10 + 2 unequal charges on the sphere S² with the Gaussian core exp(−3r²)

12 classical particles lie on the unit sphere in ℝ³: 10 of kind A with charge q = 1 and 2 of kind B with charge q = 3. A pair at chord distance r has the energy qq′ times exp(−3r²). Enclose the lowest total energy E₀.

Bounds are rounded outwards (lower ones down, upper ones up). Unless stated otherwise, gaps come from the printed bounds.

With t = x·y = 1 − r²/2, two unit charges have f(t) = exp(6t − 6). The zonal polynomials of S² are P₁ = t, P₂ = (3t² − 1)/2, P₃ = (5t³ − 3t)/2, P₄ = (35t⁴ − 30t² + 3)/8, … By the addition theorem, Σ_ij z_i z_j P_k(t_ij) ≥ 0 for any weights z.

First take z = q. Then any h = Σ c_k P_k ≤ f with c₁, c₂, … ≥ 0 gives E₀ ≥ [256c₀ − 28h(1)]/2, as Σq = 16 and Σq² = 28. That is the Delsarte–Yudin problem for M = 64/7 ≈ 9.143 equal particles. If their low multipoles vanished, a particle's partners would have Σ t^j = M⟨t^j⟩ − 1, with the uniform average ⟨t^j⟩, that is −1, 2.0476, −1, 0.8286, −1, … The best h of degree m touches f at the nodes t of their Gauss or Radau rule, with weights w, and proves 14 Σ w f. The table uses the unrounded t and w.
m | t (w) | f(t) | lower bound
1 | −0.123 (8.14) | 0.001186 | 0.13
2 | −1 (1.91), 0.147 (6.23) | 6.144×10⁻⁶, 0.005976 | 0.52
3 | −0.686 (3.48), 0.297 (4.66) | 4.046×10⁻⁵, 0.01473 | 0.963
4 | −1 (0.13), −0.665 (3.4), 0.301 (4.61) | 6.144×10⁻⁶, 4.597×10⁻⁵, 0.01508 | 0.976

A single h touches f at the same t for all pairs, whatever their charges. Instead give pairs of the kinds a and b their own h_ab = c_ab + Σ G_k[a, b] P_k ≤ f. If the matrices G_k are positive semidefinite, each multipole term T_k = ½ Σ_ij q_i q_j G_k[a_i, a_j] P_k(t_ij) is nonnegative, and E is a constant plus Σ_pairs qq′(f − h_ab) + Σ T_k. A certificate of degree 4, checked in interval arithmetic, is
h_AA = 0.050366 + 0.12679 P₁ + 0.13261 P₂ + 0.08773 P₃ + 0.03155 P₄
h_AB = 0.031447 + 0.07251 P₁ + 0.06833 P₂ + 0.03648 P₃ + 0.00918 P₄
h_BB = 0.018755 + 0.04147 P₁ + 0.03521 P₂ + 0.01517 P₃ + 0.00268 P₄
The G_k pass an exact positivity test, with determinants 2.8×10⁻⁷, 2.1×10⁻⁷, 7.4×10⁻⁸, 2.8×10⁻⁷. The constant is qq′c_ab for each pair, less ½q² Σ_k G_k[a, a] for each particle:
E₀ ≥ 45 × 0.050366 + 60 × 0.031447 + 9 × 0.018755 − 5 × 0.37868 − 9 × 0.09453 = 1.577915.

Semidefinite programs give the best certificates. The middle columns are the dual optimum's nearest shell with at least 0.05 partners, as t (partners), and are uncertified.
degree | A around A | A around B | B around B | lower bound | seconds
1 | −0.055 (9) | −0.14 (10) | −0.225 (1) | 0.15 | 0.05
2 | 0.247 (6.92) | 0.125 (7.3) | 0.004 (1) | 0.63 | 0.06
4 | 0.517 (3.91) | 0.287 (5.66) | 0.122 (0.55) | 1.5788 | 0.1
5 | 0.509 (4.02) | 0.335 (4.45) | 0.171 (1) | 1.6230 | 0.1
9 | 0.51 (4) | 0.336 (4.45) | 0.169 (1) | 1.6250 | 0.5
16 | 0.51 (4) | 0.336 (4.45) | 0.168 (1) | 1.6251 | 0.6

The best of 800 numerical descents (point group C2v) has its nearest pairs in these ranges (up to four in a row).
pairs | t (partners) | energy of all such pairs
A around A | 0.54 to 0.5 (3), 0.44 to 0.41 (1.2), −0.26 (0.8), −0.35 to −0.36 (2.2) | 1.05452
A around B | 0.39 (2), 0.32 (2), −0.39 to −0.45 (3), −0.63 (2) | 0.51454
B around B | 0.24 (1) | 0.09217
So 1.6251 ≤ E₀ ≤ 1.6613. Relative to the upper bound, the gap is 41% with a single h of degree 4, and with matrices 91% at degree 1, 62% at 2, 5.0% at 4, 2.3% at 5, 2.2% at 9 and 2.2% at 16.

From unrounded values, the last gap comes from f − h on AB pairs (33%), f − h on AA pairs (20%), T₅ (13%), T₃ (10%) and other terms, each no larger (24% in all). In the degree-16 certificate, the top eigenvectors of G₁, G₂, …, times the charges, weight a B 1.67, 1.47, 1.11, 0.51, −0.46 times as much as an A, against the charge ratio 3.